An exciton in a spherical nanocrystal

An electron (1) and a hole (2) have the mass ratio m₂/m₁ = 1. In excitonic units, without image forces, H = −0.25∇₁² − 0.25∇₂² − 1/r₁₂, in the continuum ball r < 1.5, with ψ = 0 at its wall. Enclose E, the lowest L = 0 level.

Bounds are rounded outwards (lower ones, floors and orbital energies down, and upper ones and Ritz values up). Gaps and differences come from the printed numbers.

With T₁ and T₂ the kinetic terms, 0.5T₁ + 0.2T₂ − 1/r₁₂ is hydrogen-like with 1/μ = 0.35, so it's at least −μ/2 ≥ −1.429. The rest, with 0.5T₁ and 0.8T₂, has independent particles. Their orbitals, bounded by local energies and named as in hydrogen, put floors under the first levels. The last column is an estimate from above, from the largest basis below.
level | orbitals | their energies | floor | Ritz value
1 | 1s 1s | 0.548, 0.877 | −0.004 | 0.828
2 | 2p 2p | 1.121, 1.794 | 1.486 | 3.102
3 | 2s 1s | 2.193, 0.877 | 1.641 | 3.993
4 | 1s 2s | 0.548, 3.509 | 2.628 | 4.450
5 | 3d 3d | 1.845, 2.952 | 3.368 | 6.078
Given a floor ρ under level 2, Temple's inequality is E ≥ ⟨H⟩ − variance/(ρ − ⟨H⟩) for ⟨H⟩ < ρ. Lehmann's method optimizes it, and can use any later floor that exceeds the previous level's Ritz value, as at level 2.

Let x₁, x₂ and x₁₂ be the distances in units of the radius. Trial functions are (1 − x₁)(1 − x₂) times a polynomial Q in them.
Q = 1 has, in the unit ball, ⟨−½∇₁²⟩ = 5, ⟨−½∇₂²⟩ = 5 and ⟨1/x₁₂⟩ = 25/14. In H these count 2/9, 2/9 and −2/3 times. So ⟨H⟩ ≈ 1.1111 + 1.1111 − 1.1905, and E ≤ 1.032. With variance 1.270, Temple subtracts 1.270/0.4543: E ≥ −1.77, which is weaker than level 1's floor.
Q = 2 + x₁ + x₂ − 2x₁₂ has ⟨−½∇₁²⟩ = 20460/3809, ⟨−½∇₂²⟩ = 20460/3809 and ⟨1/x₁₂⟩ = 8653/3809. So ⟨H⟩ ≈ 1.1937 + 1.1937 − 1.5145, and E ≤ 0.873. With variance 0.4814, Temple subtracts 0.4814/0.6131: E ≥ 0.087.
Q = −5 − 4x₁ − 4x₂ + 7x₁₂ + 2x₁² + x₁x₂ + 2x₂² + x₁x₁₂ + x₂x₁₂ − 3x₁₂² has ⟨−½∇₁²⟩ ≈ 5.40086, ⟨−½∇₂²⟩ ≈ 5.40086 and ⟨1/x₁₂⟩ ≈ 2.35346. So ⟨H⟩ ≈ 1.2002 + 1.2002 − 1.5690, and E ≤ 0.832. With variance 0.1010, Temple subtracts 0.1010/0.6546: E ≥ 0.677.

All Q up to a given degree, with gaps relative to ⟨1/r₁₂⟩ ≈ 1.58:
degree | functions | level whose floor is used | Lehmann lower | Ritz upper | relative gap | seconds, given the integrals
0 | 1 | 2 | −1.8 | 1.04 | 1.8 | 0.01
1 | 4 | 2 | 0.10 | 0.864 | 0.48 | 0.007
2 | 10 | 2 | 0.72 | 0.8313 | 0.070 | 0.008
3 | 20 | 2 | 0.812 | 0.82823 | 0.010 | 0.008
4 | 35 | 2 | 0.8260 | 0.827964 | 0.0012 | 0.009
5 | 56 | 2 | 0.82760 | 0.827941 | 2.2e-4 | 0.01
7 | 120 | 2 | 0.827901 | 0.8279371 | 2.3e-5 | 0.02
9 | 220 | 2 | 0.8279303 | 0.8279370 | 4.2e-6 | 0.04
The first of these printed bounds to beat the floor −0.004 is at degree 1.

At degree 5, keeping only some powers of x₁₂, with the best Ritz value standing for E:
powers | functions | Lehmann | Ritz | E − Lehmann | Ritz − E
0 only | 21 | −0.5 | 0.97 | 1.3 | 0.14
0, 2, 4 | 34 | −0.2 | 0.858 | 1.0 | 0.030
0, 1 | 36 | 0.47 | 0.842 | 0.36 | 0.014

The best function's kinetic energies are 1.204 and 1.204 (uncertified). First-order theory gives π²/4.5 − 1.78607/1.5 ≈ 1.003, which misses a correlation energy of 0.18. As the radius varies:
radius | lower | upper
0.9 | 3.94856 | 3.94857
1.2 | 1.77180 | 1.77181
1.5 | 0.82793 | 0.82794
1.8 | 0.34803 | 0.34806